Three-index inequalities that P, Q and G leave violated

Example 1: hydroxylamine with its N–O–H5 angle at 155°, in 6-31G

Hydroxylamine (H₃NO, SMILES NO), with its N–O–H5 angle set to 155°. Its nuclei are fixed at these points, in Å:
N −0.653 −0.337 0
O 0.584 0.383 0
H3 −0.62 −0.94 0.821
H4 −0.62 −0.94 −0.821
H5 1.136 1.176 0
We keep 14 electrons in 22 localized RHF/6-31G orbitals, and freeze 4 core electrons. Filled in Hartree–Fock: 1 = sp(N), 2 = σ(N–O), 3 = σ(N–H3), 4 = σ(N–H4), 5 = sp(O), 6 = pz(O), 7 = σ(O–H5). Empty: 8 = σ*(N–O), 9 = σ*(N–H3), 10 = σ*(N–H4), 11 = σ*(O–H5). Outer (empty, and beyond the valence shells): 12–15 = s, px, py, pz on N; 16–19 = s, px, py, pz on O; 20 = s on H3; 21 = s on H4; 22 = s on H5.

H is the Hamiltonian in these orbitals, defined by its integrals rounded to doubles, and E₀ is its lowest singlet energy, in this finite basis and not the continuum. Energies are in millihartree, measured from the Hartree–Fock energy, rounded to −130.86807 hartree. Hartree–Fock means the solution that our iterations reach, which need not be the lowest. Bounds are proved, rounding errors included, and other numbers are only computed. The bounds are rounded outwards, and the windows between them come from the printed numbers. A solve can stop short of its optimum, usually by under 0.1 millihartree, so two solves of the same program can differ slightly.

A lower bound L comes from a semidefinite program that writes H − L as a sum of squares, plus terms that vanish at this electron number and spin. The P, Q and G conditions supply the squares O†O in which O is a sum of terms a_p a_q (P), of terms a†_p a†_q (Q), or of terms a†_p a_q and a constant (G). The T2′ condition supplies (C + u)†(C + u) + (C + v)(C + v)†, whose three-body parts cancel. Here C is a sum of cubic terms a†_p a_q a_r, and u and v are sums of single annihilators. The T1 condition supplies C†C + CC† with C a sum of terms a_p a_q a_r. For a singlet, T1 and T2′ each split by the spin of C, into a doublet and a quartet part. The quartet part of T2′ has no u or v, so it is plain T2. The dual program minimizes the energy over one- and two-electron density matrices that give the vanishing terms a zero mean and no allowed square a negative one. No real state need have these relaxed density matrices. A square's mean is a quadratic form in its coefficients, so each condition says that this form's matrix has no negative eigenvalue. To write it, we normal-order the terms with respect to Hartree–Fock, and count distinct products of spin-orbital operators as orthonormal.

An upper bound comes from a trial state, for which we try two or more choices of orbitals and starting point, suggested by a rough solve with the whole T2′ doublet, and keep the most promising. Apart from the bound, we compute the state's second-order perturbation correction, from a random sample of its terms if there are too many to sum.

A selected-CI trial state of about 1 million determinants in localized orbitals gives E₀ ≤ −250.1, and second-order perturbation theory would lower its energy by 0.90. P, Q and G give E₀ ≥ −308.7, so the window between the bounds is 58.6 wide.

We show by hand that no state has the relaxed density matrices of P, Q and G. Any C that is cubic in creators and annihilators has {C†, C} = C†C + CC† ≥ 0, and this anticommutator is at most a two-electron operator. To find short C that violate it, we take the terms that weigh most in the lowest eigenvectors of the T1 and T2 matrices, up to 900 for each spin and symmetry, and run a beam search over sums of up to four of them. Here are a few, picked for both violation and variety, with their coefficients rounded to integers. Spin orbitals are written as an orbital's number and a spin, n is a†a, and means are in thousandths. Everything is real, so ⟨{B†, A}⟩ = ⟨{A†, B}⟩.

Inequality 1 is of type T1, on 2 = σ(N–O), 7 = σ(O–H5), 8 = σ*(N–O) and 11 = σ*(O–H5).
Let A = a11↑ a8↑ a2↑ and B = a11↑ a8↑ a7↑.
{A†, A} = 1 − n2↑ − n8↑ − n11↑ + n2↑ n8↑ + n2↑ n11↑ + n8↑ n11↑
{B†, B} = 1 − n7↑ − n8↑ − n11↑ + n7↑ n8↑ + n7↑ n11↑ + n8↑ n11↑
{A†, B} = −a†2↑ a7↑ + n8↑ a†2↑ a7↑ + n11↑ a†2↑ a7↑
operator | trial state | relaxed
n2↑ | 976.74 | 974.03
n8↑ | 24.77 | 38.85
n11↑ | 11.57 | 19.60
n2↑ n8↑ | 7.68 | 15.37
n2↑ n11↑ | 8.59 | 12.60
n8↑ n11↑ | 0.60 | 5.93
a†2↑ a7↑ | 0.46 | −0.23
n8↑ a†2↑ a7↑ | −2.52 | −1.89
n11↑ a†2↑ a7↑ | 3.26 | 4.04
n7↑ | 989.07 | 985.78
n7↑ n8↑ | 23.04 | 32.66
n7↑ n11↑ | 4.40 | 8.51
At the relaxed density matrices:
⟨{A†, A}⟩ = 1000 − 974.03 − 38.85 − 19.60 + 15.37 + 12.60 + 5.93 = 1.42
⟨{B†, B}⟩ = 1000 − 985.78 − 38.85 − 19.60 + 32.66 + 8.51 + 5.93 = 2.87
⟨{A†, B}⟩ = 0.23 − 1.89 + 4.04 = 2.38
Take C = 3A − 2B. Then ⟨{C†, C}⟩ = 9·1.42 + 4·2.87 − 12·2.38 = −4.30.
That is negative, where the trial state gives 41.27. Imposing T1 on these triples of orbitals, with every choice of spins, raises the lower bound by less than 0.01.

Inequality 2 is of type T1, on 1 = sp(N), 5 = sp(O), 6 = pz(O) and 19 = outer pz(O).
Let A = a19↑ a6↑ a5↑ and B = a19↑ a6↑ a1↑.
{A†, A} = 1 − n5↑ − n6↑ − n19↑ + n5↑ n6↑ + n5↑ n19↑ + n6↑ n19↑
{B†, B} = 1 − n1↑ − n6↑ − n19↑ + n1↑ n6↑ + n1↑ n19↑ + n6↑ n19↑
{A†, B} = −a†5↑ a1↑ + n6↑ a†5↑ a1↑ + n19↑ a†5↑ a1↑
operator | trial state | relaxed
n5↑ | 988.52 | 977.22
n6↑ | 989.35 | 981.15
n19↑ | 8.75 | 10.55
n5↑ n6↑ | 978.69 | 959.78
n5↑ n19↑ | 7.79 | 8.76
n6↑ n19↑ | 0.67 | 0.29
a†5↑ a1↑ | −2.84 | −10.10
n6↑ a†5↑ a1↑ | −2.76 | −11.08
n19↑ a†5↑ a1↑ | −0.08 | 0.07
n1↑ | 986.60 | 971.97
n1↑ n6↑ | 976.12 | 959.39
n1↑ n19↑ | 8.60 | 7.08
At the relaxed density matrices:
⟨{A†, A}⟩ = 1000 − 977.22 − 981.15 − 10.55 + 959.78 + 8.76 + 0.29 = −0.09
⟨{B†, B}⟩ = 1000 − 971.97 − 981.15 − 10.55 + 959.39 + 7.08 + 0.29 = 3.09
⟨{A†, B}⟩ = 10.10 − 11.08 + 0.07 = −0.91
Take C = 3A + B. Then ⟨{C†, C}⟩ = −9·0.09 + 3.09 − 6·0.91 = −3.18.
That is negative, where the trial state gives 5.46. Imposing T1 on these triples of orbitals, with every choice of spins, raises the lower bound by less than 0.01.

Inequality 3 is of type T1, on 1 = sp(N), 5 = sp(O), 16 = outer s(O), 17 = outer px(O) and 18 = outer py(O).
Let A = a18↑ a5↑ a1↑, B = a17↑ a5↑ a1↑ and D = a16↑ a5↑ a1↑.
{A†, A} = 1 − n1↑ − n5↑ − n18↑ + n1↑ n5↑ + n1↑ n18↑ + n5↑ n18↑
{B†, B} = 1 − n1↑ − n5↑ − n17↑ + n1↑ n5↑ + n1↑ n17↑ + n5↑ n17↑
{D†, D} = 1 − n1↑ − n5↑ − n16↑ + n1↑ n5↑ + n1↑ n16↑ + n5↑ n16↑
{A†, B} = −a†18↑ a17↑ + n1↑ a†18↑ a17↑ + n5↑ a†18↑ a17↑
{A†, D} = −a†18↑ a16↑ + n1↑ a†18↑ a16↑ + n5↑ a†18↑ a16↑
{B†, D} = −a†17↑ a16↑ + n1↑ a†17↑ a16↑ + n5↑ a†17↑ a16↑
operator | trial state | relaxed
n1↑ | 986.60 | 971.97
n5↑ | 988.52 | 977.22
n18↑ | 4.81 | 6.02
n1↑ n5↑ | 975.31 | 951.84
n1↑ n18↑ | 4.64 | 3.47
n5↑ n18↑ | 1.12 | 0.83
a†18↑ a17↑ | −3.23 | −3.77
n1↑ a†18↑ a17↑ | −3.15 | −2.36
n5↑ a†18↑ a17↑ | −0.16 | 0.03
a†18↑ a16↑ | −1.39 | −1.76
n1↑ a†18↑ a16↑ | −1.37 | −1.43
n5↑ a†18↑ a16↑ | 0.47 | 0.64
n17↑ | 4.30 | 5.60
n1↑ n17↑ | 4.13 | 3.41
n5↑ n17↑ | 1.33 | 1.30
a†17↑ a16↑ | 0.99 | 0.87
n1↑ a†17↑ a16↑ | 1.06 | 0.78
n5↑ a†17↑ a16↑ | −0.64 | −0.92
n16↑ | 2.71 | 4.41
n1↑ n16↑ | 2.57 | 2.39
n5↑ n16↑ | 1.42 | 1.67
At the relaxed density matrices:
⟨{A†, A}⟩ = 1000 − 971.97 − 977.22 − 6.02 + 951.84 + 3.47 + 0.83 = 0.93
⟨{B†, B}⟩ = 1000 − 971.97 − 977.22 − 5.60 + 951.84 + 3.41 + 1.30 = 1.76
⟨{D†, D}⟩ = 1000 − 971.97 − 977.22 − 4.41 + 951.84 + 2.39 + 1.67 = 2.30
⟨{A†, B}⟩ = 3.77 − 2.36 + 0.03 = 1.44
⟨{A†, D}⟩ = 1.76 − 1.43 + 0.64 = 0.97
⟨{B†, D}⟩ = −0.87 + 0.78 − 0.92 = −1.01
Take C = 2A − 2B − D. Then ⟨{C†, C}⟩ = 4·0.93 + 4·1.76 + 2.30 − 8·1.44 − 4·0.97 − 4·1.01 = −6.38.
That is negative, where the trial state gives 7.83. Imposing T1 on these triples of orbitals, with every choice of spins, raises the lower bound by less than 0.01.

Inequality 4 is of type T2, on 1 = sp(N), 3 = σ(N–H3), 4 = σ(N–H4) and 9 = σ*(N–H3).
Let A = a†3↓ a3↑ a1↑, B = a†9↓ a9↑ a1↑, D = a†1↓ a3↑ a1↑ and F = a†4↓ a3↑ a1↑.
{A†, A} = n3↓ + n1↑ n3↑ − n1↑ n3↓ − n3↑ n3↓
{B†, B} = n9↓ + n1↑ n9↑ − n1↑ n9↓ − n9↑ n9↓
{D†, D} = n1↓ + n1↑ n3↑ − n1↑ n1↓ − n1↓ n3↑
{F†, F} = n4↓ + n1↑ n3↑ − n1↑ n4↓ − n3↑ n4↓
{A†, B} = −a†3↑ a†9↓ a3↓ a9↑
{A†, D} = a†1↓ a3↓ − n1↑ a†1↓ a3↓ − n3↑ a†1↓ a3↓
{A†, F} = a†4↓ a3↓ − n1↑ a†4↓ a3↓ − n3↑ a†4↓ a3↓
{B†, D} = −a†9↑ a†1↓ a9↓ a3↑
{B†, F} = −a†9↑ a†4↓ a9↓ a3↑
{D†, F} = a†4↓ a1↓ − n1↑ a†4↓ a1↓ − n3↑ a†4↓ a1↓
operator | trial state | relaxed
n3↓ | 985.91 | 981.87
n1↑ n3↑ | 973.24 | 959.78
n1↑ n3↓ | 974.33 | 961.56
n3↑ n3↓ | 980.35 | 978.24
a†3↑ a†9↓ a3↓ a9↑ | 2.49 | 2.29
a†1↓ a3↓ | 1.50 | 2.39
n1↑ a†1↓ a3↓ | 1.55 | 3.84
n3↑ a†1↓ a3↓ | 0.44 | 1.85
a†4↓ a3↓ | 2.37 | 2.06
n1↑ a†4↓ a3↓ | 2.04 | 2.26
n3↑ a†4↓ a3↓ | 1.50 | 1.61
n9↓ | 12.41 | 18.17
n1↑ n9↑ | 10.97 | 11.53
n1↑ n9↓ | 10.72 | 11.15
n9↑ n9↓ | 8.01 | 13.83
a†9↑ a†1↓ a9↓ a3↑ | −0.26 | −0.71
a†9↑ a†4↓ a9↓ a3↑ | −0.24 | −0.50
n1↓ | 986.60 | 971.97
n1↑ n1↓ | 979.70 | 956.76
n1↓ n3↑ | 974.33 | 961.56
a†4↓ a1↓ | 1.50 | 2.39
n1↑ a†4↓ a1↓ | 1.55 | 3.84
n3↑ a†4↓ a1↓ | 1.28 | 2.93
n4↓ | 985.91 | 981.87
n1↑ n4↓ | 974.33 | 961.56
n3↑ n4↓ | 973.26 | 970.22
At the relaxed density matrices:
⟨{A†, A}⟩ = 981.87 + 959.78 − 961.56 − 978.24 = 1.85
⟨{B†, B}⟩ = 18.17 + 11.53 − 11.15 − 13.83 = 4.72
⟨{D†, D}⟩ = 971.97 + 959.78 − 956.76 − 961.56 = 13.43
⟨{F†, F}⟩ = 981.87 + 959.78 − 961.56 − 970.22 = 9.87
⟨{A†, B}⟩ = −2.29
⟨{A†, D}⟩ = 2.39 − 3.84 − 1.85 = −3.30
⟨{A†, F}⟩ = 2.06 − 2.26 − 1.61 = −1.81
⟨{B†, D}⟩ = 0.71
⟨{B†, F}⟩ = 0.50
⟨{D†, F}⟩ = 2.39 − 3.84 − 2.93 = −4.38
Take C = 3A + B + D + F. Then ⟨{C†, C}⟩ = 9·1.85 + 4.72 + 13.43 + 9.87 − 6·2.29 − 6·3.30 − 6·1.81 + 2·0.71 + 2·0.50 − 2·4.38 = −6.07.
That is negative, where the trial state gives 35.69. Imposing T2′ on these triples of orbitals, with every choice of spins and any u and v, raises the lower bound by 0.01.

Inequality 5 is of type T2, on 2 = σ(N–O), 3 = σ(N–H3), 4 = σ(N–H4) and 9 = σ*(N–H3).
Let A = a†2↑ a9↑ a3↑, B = a†4↑ a9↑ a3↑, D = a†2↓ a9↓ a3↑ and F = a†4↓ a9↓ a3↑.
{A†, A} = n2↑ − n2↑ n3↑ − n2↑ n9↑ + n3↑ n9↑
{B†, B} = n4↑ − n3↑ n4↑ + n3↑ n9↑ − n4↑ n9↑
{D†, D} = n2↓ − n2↓ n3↑ + n3↑ n9↓ − n2↓ n9↓
{F†, F} = n4↓ − n3↑ n4↓ + n3↑ n9↓ − n4↓ n9↓
{A†, B} = a†4↑ a2↑ − n3↑ a†4↑ a2↑ − n9↑ a†4↑ a2↑
{A†, D} = a†9↑ a†2↓ a9↓ a2↑
{A†, F} = a†9↑ a†4↓ a9↓ a2↑
{B†, D} = a†9↑ a†2↓ a9↓ a4↑
{B†, F} = a†9↑ a†4↓ a9↓ a4↑
{D†, F} = a†4↓ a2↓ − n3↑ a†4↓ a2↓ − n9↓ a†4↓ a2↓
operator | trial state | relaxed
n2↑ | 976.74 | 974.03
n2↑ n3↑ | 963.38 | 961.44
n2↑ n9↑ | 11.53 | 13.52
n3↑ n9↑ | 1.99 | 2.40
a†4↑ a2↑ | 1.93 | 1.43
n3↑ a†4↑ a2↑ | 1.85 | 0.99
n9↑ a†4↑ a2↑ | −0.08 | −0.44
a†9↑ a†2↓ a9↓ a2↑ | −0.21 | −1.28
a†9↑ a†4↓ a9↓ a2↑ | 0.08 | 0.68
n4↑ | 985.91 | 981.87
n3↑ n4↑ | 972.44 | 969.49
n4↑ n9↑ | 11.48 | 12.85
a†9↑ a†2↓ a9↓ a4↑ | 0.08 | 0.68
a†9↑ a†4↓ a9↓ a4↑ | −0.17 | −0.81
n2↓ | 976.74 | 974.03
n2↓ n3↑ | 964.07 | 962.20
n3↑ n9↓ | 4.47 | 4.69
n2↓ n9↓ | 11.53 | 13.52
a†4↓ a2↓ | 1.93 | 1.43
n3↑ a†4↓ a2↓ | 1.80 | 0.96
n9↓ a†4↓ a2↓ | −0.08 | −0.44
n4↓ | 985.91 | 981.87
n3↑ n4↓ | 973.26 | 970.22
n4↓ n9↓ | 11.48 | 12.85
At the relaxed density matrices:
⟨{A†, A}⟩ = 974.03 − 961.44 − 13.52 + 2.40 = 1.47
⟨{B†, B}⟩ = 981.87 − 969.49 + 2.40 − 12.85 = 1.93
⟨{D†, D}⟩ = 974.03 − 962.20 + 4.69 − 13.52 = 3.00
⟨{F†, F}⟩ = 981.87 − 970.22 + 4.69 − 12.85 = 3.49
⟨{A†, B}⟩ = 1.43 − 0.99 + 0.44 = 0.88
⟨{A†, D}⟩ = −1.28
⟨{A†, F}⟩ = 0.68
⟨{B†, D}⟩ = 0.68
⟨{B†, F}⟩ = −0.81
⟨{D†, F}⟩ = 1.43 − 0.96 + 0.44 = 0.91
Take C = 3A − 2B + 2D − F. Then ⟨{C†, C}⟩ = 9·1.47 + 4·1.93 + 4·3.00 + 3.49 − 12·0.88 − 12·1.28 − 6·0.68 − 8·0.68 − 4·0.81 − 4·0.91 = −5.88.
That is negative, where the trial state gives 71.30. Imposing T2′ on these triples of orbitals, with every choice of spins and any u and v, raises the lower bound by less than 0.01.

Now we try longer operators. For each condition below we find the lowest eigenvector of its whole matrix at the relaxed density matrices of P, Q and G. We rank its cubic terms by their squared coefficient times their diagonal element's height above that eigenvalue. We take the highest, with every choice of spins on the same orbitals, and impose the condition on those alone, with any u and v for T2′. The eigenvalues are those of that smaller matrix, in thousandths. A negative eigenvalue is a violation, and any above −0.05 is shown as 0.

T1 quartet:
cubic terms | lowest eigenvalue | fifth | E₀ ≥ | gain
10 | −1.1 | 0 | −308.6 | 0.1
30 | −1.9 | 0 | −308.6 | 0.1
100 | −3.1 | −0.2 | −308.3 | 0.4
300 | −3.6 | −1.2 | −307.8 | 0.9
1540 (all) | −3.8 | −2.9 | −303.9 | 4.8

T2 quartet:
cubic terms | lowest eigenvalue | fifth | E₀ ≥ | gain
10 | 0 | 0 | −308.7 | 0.0
30 | −3.1 | 0 | −308.1 | 0.6
100 | −6.3 | −1.8 | −307.0 | 1.7
300 | −7.8 | −3.3 | −305.6 | 3.1
1000 | −8.7 | −4.9 | −301.6 | 7.1
5082 (all) | −8.9 | −7.5 | −286.7 | 22.0

T2′ doublet:
cubic terms | lowest eigenvalue | fifth | E₀ ≥ | gain
16 | 0 | 0 | −308.7 | 0.0
50 | −7.6 | 0 | −308.0 | 0.7
168 | −14.6 | −1.6 | −304.7 | 4.0
484 | −19.8 | −5.8 | −299.4 | 9.3
1496 | −23.6 | −10.9 | −285.1 | 23.6
4168 | −25.4 | −15.5 | −267.8 | 40.9
10648 (all) | −25.7 | −18.8 | −252.6 | 56.1

Example 2: hydroxylamine with its N–O–H5 angle at 135°, in 6-31G

The definitions and methods carry over from above, with every symbol now referring to this example.

Hydroxylamine (H₃NO, SMILES NO), with its N–O–H5 angle set to 135°. Its nuclei are fixed at these points, in Å:
N −0.686 −0.229 0
O 0.657 0.265 0
H3 −0.759 −0.829 0.821
H4 −0.759 −0.829 −0.821
H5 1.063 1.142 0
We keep 14 electrons in 22 localized RHF/6-31G orbitals, and freeze 4 core electrons. Filled in Hartree–Fock: 1 = sp(N), 2 = σ(N–O), 3 = σ(N–H3), 4 = σ(N–H4), 5 = sp(O), 6 = pz(O), 7 = σ(O–H5). Empty: 8 = σ*(N–O), 9 = σ*(N–H3), 10 = σ*(N–H4), 11 = σ*(O–H5). Outer (empty, and beyond the valence shells): 12–15 = s, px, py, pz on N; 16–19 = s, px, py, pz on O; 20 = s on H3; 21 = s on H4; 22 = s on H5.

Energies are in millihartree, measured from the Hartree–Fock energy, rounded to −130.89960 hartree.

A selected-CI trial state of about 1 million determinants in localized orbitals gives E₀ ≤ −253.1, and second-order perturbation theory would lower its energy by 0.90. P, Q and G give E₀ ≥ −311.1, so the window between the bounds is 58.0 wide.

Inequality 1 is of type T1, on 1 = sp(N), 5 = sp(O), 6 = pz(O) and 19 = outer pz(O).
Let A = a19↑ a6↑ a5↑ and B = a19↑ a6↑ a1↑.
{A†, A} = 1 − n5↑ − n6↑ − n19↑ + n5↑ n6↑ + n5↑ n19↑ + n6↑ n19↑
{B†, B} = 1 − n1↑ − n6↑ − n19↑ + n1↑ n6↑ + n1↑ n19↑ + n6↑ n19↑
{A†, B} = −a†5↑ a1↑ + n6↑ a†5↑ a1↑ + n19↑ a†5↑ a1↑
operator | trial state | relaxed
n5↑ | 989.47 | 981.78
n6↑ | 989.58 | 982.21
n19↑ | 8.67 | 10.37
n5↑ n6↑ | 979.78 | 966.01
n5↑ n19↑ | 7.77 | 8.27
n6↑ n19↑ | 0.66 | 0.29
a†5↑ a1↑ | −2.30 | −6.92
n6↑ a†5↑ a1↑ | −2.23 | −8.04
n19↑ a†5↑ a1↑ | −0.06 | 0.02
n1↑ | 987.03 | 974.55
n1↑ n6↑ | 976.78 | 962.52
n1↑ n19↑ | 8.52 | 6.66
At the relaxed density matrices:
⟨{A†, A}⟩ = 1000 − 981.78 − 982.21 − 10.37 + 966.01 + 8.27 + 0.29 = 0.21
⟨{B†, B}⟩ = 1000 − 974.55 − 982.21 − 10.37 + 962.52 + 6.66 + 0.29 = 2.34
⟨{A†, B}⟩ = 6.92 − 8.04 + 0.02 = −1.10
Take C = 2A + B. Then ⟨{C†, C}⟩ = 4·0.21 + 2.34 − 4·1.10 = −1.22.
That is negative, where the trial state gives 2.68. Imposing T1 on these triples of orbitals, with every choice of spins, raises the lower bound by less than 0.01.

Inequality 2 is of type T2, on 1 = sp(N), 3 = σ(N–H3), 4 = σ(N–H4) and 10 = σ*(N–H4).
Let A = a†4↓ a4↑ a1↑, B = a†10↓ a10↑ a1↑, D = a†1↓ a4↑ a1↑ and F = a†3↓ a4↑ a1↑.
{A†, A} = n4↓ + n1↑ n4↑ − n1↑ n4↓ − n4↑ n4↓
{B†, B} = n10↓ + n1↑ n10↑ − n1↑ n10↓ − n10↑ n10↓
{D†, D} = n1↓ + n1↑ n4↑ − n1↑ n1↓ − n1↓ n4↑
{F†, F} = n3↓ + n1↑ n4↑ − n1↑ n3↓ − n3↓ n4↑
{A†, B} = −a†4↑ a†10↓ a4↓ a10↑
{A†, D} = a†1↓ a4↓ − n1↑ a†1↓ a4↓ − n4↑ a†1↓ a4↓
{A†, F} = a†3↓ a4↓ − n1↑ a†3↓ a4↓ − n4↑ a†3↓ a4↓
{B†, D} = −a†10↑ a†1↓ a10↓ a4↑
{B†, F} = −a†10↑ a†3↓ a10↓ a4↑
{D†, F} = a†3↓ a1↓ − n1↑ a†3↓ a1↓ − n4↑ a†3↓ a1↓
operator | trial state | relaxed
n4↓ | 985.95 | 982.04
n1↑ n4↑ | 973.70 | 962.48
n1↑ n4↓ | 974.76 | 964.20
n4↑ n4↓ | 980.36 | 978.38
a†4↑ a†10↓ a4↓ a10↑ | 2.50 | 2.29
a†1↓ a4↓ | 1.42 | 1.87
n1↑ a†1↓ a4↓ | 1.48 | 3.34
n4↑ a†1↓ a4↓ | 0.43 | 1.39
a†3↓ a4↓ | 2.37 | 2.17
n1↑ a†3↓ a4↓ | 2.05 | 2.32
n4↑ a†3↓ a4↓ | 1.50 | 1.68
n10↓ | 12.36 | 17.79
n1↑ n10↑ | 10.95 | 11.29
n1↑ n10↓ | 10.70 | 10.94
n10↑ n10↓ | 7.95 | 13.69
a†10↑ a†1↓ a10↓ a4↑ | −0.25 | −0.69
a†10↑ a†3↓ a10↓ a4↑ | −0.24 | −0.50
n1↓ | 987.03 | 974.55
n1↑ n1↓ | 980.13 | 961.08
n1↓ n4↑ | 974.76 | 964.20
a†3↓ a1↓ | 1.42 | 1.87
n1↑ a†3↓ a1↓ | 1.48 | 3.34
n4↑ a†3↓ a1↓ | 1.21 | 2.44
n3↓ | 985.95 | 982.04
n1↑ n3↓ | 974.76 | 964.20
n3↓ n4↑ | 973.32 | 970.48
At the relaxed density matrices:
⟨{A†, A}⟩ = 982.04 + 962.48 − 964.20 − 978.38 = 1.94
⟨{B†, B}⟩ = 17.79 + 11.29 − 10.94 − 13.69 = 4.45
⟨{D†, D}⟩ = 974.55 + 962.48 − 961.08 − 964.20 = 11.75
⟨{F†, F}⟩ = 982.04 + 962.48 − 964.20 − 970.48 = 9.84
⟨{A†, B}⟩ = −2.29
⟨{A†, D}⟩ = 1.87 − 3.34 − 1.39 = −2.86
⟨{A†, F}⟩ = 2.17 − 2.32 − 1.68 = −1.83
⟨{B†, D}⟩ = 0.69
⟨{B†, F}⟩ = 0.50
⟨{D†, F}⟩ = 1.87 − 3.34 − 2.44 = −3.91
Take C = 3A + B + D + F. Then ⟨{C†, C}⟩ = 9·1.94 + 4.45 + 11.75 + 9.84 − 6·2.29 − 6·2.86 − 6·1.83 + 2·0.69 + 2·0.50 − 2·3.91 = −3.82.
That is negative, where the trial state gives 36.26. Imposing T2′ on these triples of orbitals, with every choice of spins and any u and v, raises the lower bound by less than 0.01.

Inequality 3 is of type T2, on 2 = σ(N–O), 3 = σ(N–H3), 4 = σ(N–H4) and 10 = σ*(N–H4).
Let A = a†2↑ a10↑ a4↑, B = a†3↑ a10↑ a4↑, D = a†2↓ a10↓ a4↑ and F = a†3↓ a10↓ a4↑.
{A†, A} = n2↑ − n2↑ n4↑ − n2↑ n10↑ + n4↑ n10↑
{B†, B} = n3↑ − n3↑ n4↑ − n3↑ n10↑ + n4↑ n10↑
{D†, D} = n2↓ − n2↓ n4↑ + n4↑ n10↓ − n2↓ n10↓
{F†, F} = n3↓ − n3↓ n4↑ + n4↑ n10↓ − n3↓ n10↓
{A†, B} = a†3↑ a2↑ − n4↑ a†3↑ a2↑ − n10↑ a†3↑ a2↑
{A†, D} = a†10↑ a†2↓ a10↓ a2↑
{A†, F} = a†10↑ a†3↓ a10↓ a2↑
{B†, D} = a†10↑ a†2↓ a10↓ a3↑
{B†, F} = a†10↑ a†3↓ a10↓ a3↑
{D†, F} = a†3↓ a2↓ − n4↑ a†3↓ a2↓ − n10↓ a†3↓ a2↓
operator | trial state | relaxed
n2↑ | 976.22 | 973.31
n2↑ n4↑ | 962.90 | 960.66
n2↑ n10↑ | 11.46 | 13.16
n4↑ n10↑ | 1.97 | 2.18
a†3↑ a2↑ | 2.15 | 1.75
n4↑ a†3↑ a2↑ | 2.06 | 1.34
n10↑ a†3↑ a2↑ | −0.09 | −0.48
a†10↑ a†2↓ a10↓ a2↑ | −0.21 | −1.14
a†10↑ a†3↓ a10↓ a2↑ | 0.09 | 0.73
n3↑ | 985.95 | 982.04
n3↑ n4↑ | 972.51 | 969.74
n3↑ n10↑ | 11.44 | 12.49
a†10↑ a†2↓ a10↓ a3↑ | 0.09 | 0.73
a†10↑ a†3↓ a10↓ a3↑ | −0.17 | −0.80
n2↓ | 976.22 | 973.31
n2↓ n4↑ | 963.63 | 961.52
n4↑ n10↓ | 4.47 | 4.47
n2↓ n10↓ | 11.46 | 13.16
a†3↓ a2↓ | 2.15 | 1.75
n4↑ a†3↓ a2↓ | 2.00 | 1.22
n10↓ a†3↓ a2↓ | −0.09 | −0.48
n3↓ | 985.95 | 982.04
n3↓ n4↑ | 973.32 | 970.48
n3↓ n10↓ | 11.44 | 12.49
At the relaxed density matrices:
⟨{A†, A}⟩ = 973.31 − 960.66 − 13.16 + 2.18 = 1.67
⟨{B†, B}⟩ = 982.04 − 969.74 − 12.49 + 2.18 = 1.99
⟨{D†, D}⟩ = 973.31 − 961.52 + 4.47 − 13.16 = 3.10
⟨{F†, F}⟩ = 982.04 − 970.48 + 4.47 − 12.49 = 3.54
⟨{A†, B}⟩ = 1.75 − 1.34 + 0.48 = 0.89
⟨{A†, D}⟩ = −1.14
⟨{A†, F}⟩ = 0.73
⟨{B†, D}⟩ = 0.73
⟨{B†, F}⟩ = −0.80
⟨{D†, F}⟩ = 1.75 − 1.22 + 0.48 = 1.01
Take C = 4A − 3B + 3D − 2F. Then ⟨{C†, C}⟩ = 16·1.67 + 9·1.99 + 9·3.10 + 4·3.54 − 24·0.89 − 24·1.14 − 16·0.73 − 18·0.73 − 12·0.80 − 12·1.01 = −8.57.
That is negative, where the trial state gives 152.71. Imposing T2′ on these triples of orbitals, with every choice of spins and any u and v, raises the lower bound by less than 0.01.

Now we try longer operators.

T1 doublet:
cubic terms | lowest eigenvalue | fifth | E₀ ≥ | gain
19 | −1.9 | 0 | −311.1 | 0.0
49 | −5.6 | −0.8 | −310.7 | 0.4
149 | −7.6 | −2.8 | −310.0 | 1.1
430 | −8.7 | −4.3 | −308.7 | 2.4
1343 | −9.3 | −5.9 | −305.0 | 6.1
3542 (all) | −9.4 | −7.6 | −293.5 | 17.6

T1 quartet:
cubic terms | lowest eigenvalue | fifth | E₀ ≥ | gain
10 | −0.1 | 0 | −311.1 | 0.0
30 | −1.4 | 0 | −311.1 | 0.0
100 | −2.7 | 0 | −310.9 | 0.2
300 | −3.2 | −1.0 | −310.5 | 0.6
1540 (all) | −3.4 | −2.9 | −306.7 | 4.4

T2 quartet:
cubic terms | lowest eigenvalue | fifth | E₀ ≥ | gain
10 | 0 | 0 | −311.1 | 0.0
30 | −2.8 | 0 | −310.7 | 0.4
100 | −6.2 | −1.4 | −309.5 | 1.6
300 | −7.6 | −3.0 | −308.2 | 2.9
1000 | −8.5 | −4.9 | −304.2 | 6.9
5082 (all) | −8.7 | −7.2 | −289.2 | 21.9

T2′ doublet:
cubic terms | lowest eigenvalue | fifth | E₀ ≥ | gain
17 | 0 | 0 | −311.1 | 0.0
47 | −7.4 | 0 | −310.6 | 0.5
166 | −14.0 | −1.9 | −308.0 | 3.1
493 | −19.5 | −6.4 | −299.5 | 11.6
1507 | −23.3 | −12.0 | −287.5 | 23.6
4152 | −25.0 | −15.7 | −269.7 | 41.4
10648 (all) | −25.3 | −18.3 | −255.6 | 55.5